A donor in an oblate valley

The masses along x, y and z are 1, 1 and 0.2. In effective atomic units H = ½p_x² + ½p_y² + 2.5p_z² − 1/r. Enclose E, the second level with L_z = m = 1 and even parity under z → −z, in the 3D continuum.

Bounds are rounded outwards (lower ones down, upper ones up). Gaps and percentages come from the printed numbers.

Lowering every inverse mass to 1 leaves a Coulomb level with n = 3, so E ≥ −1/(2·1·3²) ≥ −0.05556.

To prove E ≥ ε, show that H − ε has at most one negative eigenvalue. For a share t of the kinetic energy, write H − ε = [t(p² + λ²)/2 − 1/r] + W. The bracket is diagonal in the Sturmians, which are Coulomb functions with the common exponent λ and ⟨1/r⟩ = 1. Its entries are tλn − 1, with n = radial nodes + ℓ + 1, so only the first few are negative. W is a sum of squares ‖Xψ‖². Projecting each Xψ on a few Sturmians can only lower it, and leaves a finite matrix (Bazley–Fox).

Take t = 1, λ = 0.29 and ε = −0.04206, so that W = 2p_z² + 0.00001. Drop the last term, which is positive. Let c₁ to c₁₂ be ψ's coefficients on (nℓ) = 2p, 3p, 4p, 4f, 5p, 5f, 6p, 6f, 6h, 7p, 7f, 7h. The bracket is nonnegative on all others, and on these it gives
  −0.42c₁² − 0.13c₂² + 0.16c₃² + 0.16c₄² + 0.45c₅² + 0.45c₆² + 0.74c₇² + 0.74c₈² + 0.74c₉² + 1.03c₁₀² + 1.03c₁₁² + 1.03c₁₂².
Projected on n ≤ 6, the term in p_z² adds
  0.2302(c₁ + (12/25)c₂ − (2√10/125)c₃ − 1.487c₄ − (√5/25)c₅ − (3√30/25)c₆ − (3√35/125)c₇ − 0.3718c₈ − (√14/50)c₁₀ − (3√2/25)c₁₁)²
  + 0.2784(c₂ + (7√10/40)c₃ + (√15/30)c₄ − (√5/12)c₅ − (√30/4)c₆ − (√35/20)c₇ − (√15/5)c₈ − (√14/24)c₁₀ − (√2/4)c₁₁)²
  + 0.3045(c₃ + (2√6/21)c₄ + (√2/3)c₅ + (2√3/21)c₆ − (√14/7)c₇ − (4√6/7)c₈ − (√35/21)c₁₀ − (2√5/7)c₁₁)²
  + 0.5423(c₄ + (5√2/24)c₆ − (1/6)c₈ − (√14/3)c₉ − (√30/72)c₁₁ − (√42/18)c₁₂)²
  + 0.2707(c₅ + (√6/7)c₆ − (√70/14)c₁₀ − (3√10/7)c₁₁)²
  + 0.5179(c₆ − (√15/15)c₁₁ − (4√21/15)c₁₂)².
The sum has the diagonal −0.190, 0.201, 0.550, 1.23, 0.800, 1.68, 0.856, 1.55, 1.58, 1.16, 1.73, 1.87. Eliminating c₁₂ down to c₁ gives the pivots 1.87, 1.71, 1.11, 1.55, 1.46, 0.793, 1.35, 0.646, 0.896, 0.322, 0.017, −0.382. With only one negative pivot, E ≥ −0.04206.

Now every square is projected on n ≤ N + 1 and ℓ ≤ max ℓ + 1. The upper bound is Rayleigh–Ritz's on n ≤ N, with its own λ, and both are checked in interval arithmetic.
N | max ℓ | functions | λ | t | lower | upper | gap/binding | seconds, given λ
3 | 2 | 2 | 0.3 | 0.98 | −0.0444 | −0.0305 | 0.36 | 0.07
4 | 3 | 4 | 0.3 | 0.97 | −0.0438 | −0.0327 | 0.29 | 0.06
6 | 5 | 9 | 0.3 | 0.89 | −0.0402 | −0.0375 | 0.070 | 0.07
8 | 7 | 16 | 0.4 | 0.48 | −0.03914 | −0.03846 | 0.018 | 0.06
11 | 10 | 30 | 0.4 | 0.48 | −0.038835 | −0.038771 | 0.0016 | 0.08
15 | 11 | 54 | 0.5 | 0.31 | −0.0387988 | −0.0387912 | 2.0e-4 | 0.09
21 | 13 | 98 | 0.6 | 0.21 | −0.03879482 | −0.03879406 | 2.0e-5 | 0.1
29 | 16 | 168 | 0.6 | 0.21 | −0.038794390 | −0.038794294 | 2.5e-6 | 0.2
41 | 20 | 310 | 0.8 | 0.12 | −0.0387943251 | −0.0387943213 | 9.8e-8 | 0.4
The binding energy obeys 0.0387943213 ≤ −E ≤ 0.0387943251, and relative gaps use its lower end. The earlier lower bounds fall short of the best upper one by 43% (heaviest mass) and 8.4% (the worked projection).

At N = 21 and ε = −0.03879482, W = 0.395(p_x² + p_y²) + 2.395p_z² + 0.00099482. Without the term in p_x² + p_y², the bound is −0.119; without p_z², the bound is −0.079.

Keeping only the lowest angular momenta, at N = 21 and the same λ, with t searched afresh:
max ℓ | its weight in ψ at N = 41 (uncertified) | lower | upper
1 | 0.9137 | −0.051 | −0.0308
3 | 0.0752 | −0.0409 | −0.0372
5 | 0.0095 | −0.03911 | −0.03850
7 | 0.0013 | −0.038840 | −0.038747
9 | 1.9e-4 | −0.0388010 | −0.0387871

The best Ritz function's moments (uncertified) are ⟨1/r⟩ ≈ 0.0776, ⟨x² + y²⟩ ≈ 250, ⟨z²⟩ ≈ 120, ⟨p_x² + p_y²⟩ ≈ 0.0576 and ⟨p_z²⟩ ≈ 0.00400.

Other levels, bounded the same way:
sector | level | lower | upper | level − E ≥ | ≤
m = 0, even in z | 1 | −0.269355 | −0.269334 | −0.230561 | −0.230539
m = 0, odd in z | 1 | −0.042784 | −0.042782 | −0.003990 | −0.003987
m = 1, odd in z | 1 | −0.024572 | −0.024570 | 0.014222 | 0.014225
m = 1, even in z | 1 | −0.083655 | −0.083650 | −0.044861 | −0.044855

Varying the mass along z:
mass along z | binding at least | at most
0.06 | 0.027291 | 0.027293
0.14 | 0.035263 | 0.035265
0.2 | 0.038794 | 0.038795
0.28 | 0.042185 | 0.042189